Laser alignment of 2,5-dihydro-1H-silole at 100 GW/cm²

Treat 2,5-dihydro-1H-silole (SMILES C1=CC[SiH2]C1) as a rigid rotor with polarizabilities 11.75, 12.01 and 8.64 Å³ along its principal axes of inertia a, b and c (B3LYP/def2-SVPD), in a linearly polarized, nonresonant laser. With no angular momentum about the polarization, a state is a function of the polarization's direction n = (x, y, z) in that frame. In GHz, with L = −i n×∇ on the unit sphere, rounded rotational constants, a coupling of 0.3163 per Å³·GW/cm² and an isotropic shift dropped,

H = 5.89 L_x² + 4.46 L_y² + 2.71 L_z² − 98x² − 107y².

Ignoring nuclear spin, bound the ground level E, the distance δ to the lowest level that is odd under n → −n, and the alignment ⟨y²⟩. All claims are about this model, not about experiment.

Bounds, including derived ones, are rounded outwards (lower ones down, upper ones up). Percentages come from the printed numbers.

Write X = x², Y = y² and Z = z², so that X + Y + Z = 1. Since ‖(iL_x − w·yz)ψ‖² ≥ 0, L_x² ≥ w(Z − Y) − w²YZ for any real w, and cyclically for the other axes. The choices w = (−3.5, 3.3, 0.926) give

5.89 L_x² ≥ −20.615(Z − Y) − 72.1525YZ,
4.46 L_y² ≥ 14.718(X − Z) − 48.5694ZX,
2.71 L_z² ≥ 2.50946(Y − X) − 2.32375996XY,

so H ≥ U ≈ −85.791X − 83.876Y − 35.333Z − 72.153YZ − 48.569ZX − 2.324XY. A quadratic on a triangle is lowest at a corner, or at a stationary point of an edge or of the inside. The corners give −85.791, −83.876 and −35.333, and the stationary points −85.807 at (0, 0.836, 0.164) and −85.809 at (0.912, 0.088, 0). Hence E ≥ −85.81, where the potential alone gives −107.

The table shows what each square is worth, with the other w's optimized again. If the w's add to zero, U is the local energy of the exponential of a quadratic form, as in Barta's method. Slack is the distance to the best upper bound below, −83.87431265, relative to the zero-point energy 23.1.

choice | bound | slack
all three free | −85.81 | 8.4%
sum zero: (−3.51, 2.95, 0.56) | −86.42 | 11%
without 5.89 L_x² | −99.2 | 66%
without 4.46 L_y² | −93.06 | 40%
without 2.71 L_z² | −87.40 | 15%

From above, |y|² has ⟨y²⟩ = 5/7 and energy 8.6·4/3 − 107·5/7 − 98/7, so E ≤ −78.96, too high by 21% of the zero-point energy. To converge, keep the spherical harmonics of one parity up to degree J (Ritz's upper bound), and among the rest replace the potential by −107. That lowers H and leaves only degree J + 2 coupled, while higher degrees lie above 2.71(J + 4)(J + 5) − 107.

J (even, odd) | E | odd level | δ | time
0, 1 | [−103, −68] | [−87, −75] | [−19, 28] | 9 ms
2, 3 | [−84.6, −82.8] | [−81.19, −80.90] | [1.6, 3.7] | 10 ms
4, 5 | [−83.880, −83.854] | [−81.1094, −81.1067] | [2.744, 2.774] | 10 ms
6, 7 | [−83.87434, −83.87418] | [−81.1089402, −81.1089307] | [2.76523, 2.76541] | 20 ms
8, 9 | [−83.87431304, −83.87431265] | [−81.108939167, −81.108939148] | [2.76537, 2.76538] | 30 ms

This passes the three squares at J = 2. Without the laser δ would be 7.17, so it is now 0.39 of that. E is concave in the coefficient 107 of −y², with slope −⟨y²⟩. It is at least −83.369 at 106 and −84.394 at 108, and at most −83.874 midway. So (−83.369 + 83.874)/1 ≤ ⟨y²⟩ ≤ (−83.874 + 84.394)/1, and the b axis of 2,5-dihydro-1H-silole has 0.505 ≤ ⟨y²⟩ ≤ 0.520. The last Ritz state has means (0.372, 0.513, 0.116) for (X, Y, Z), uncertified.

Gaps and ratios use the printed bounds unless stated. Intermediate decimals and uncertified values are each rounded from full precision.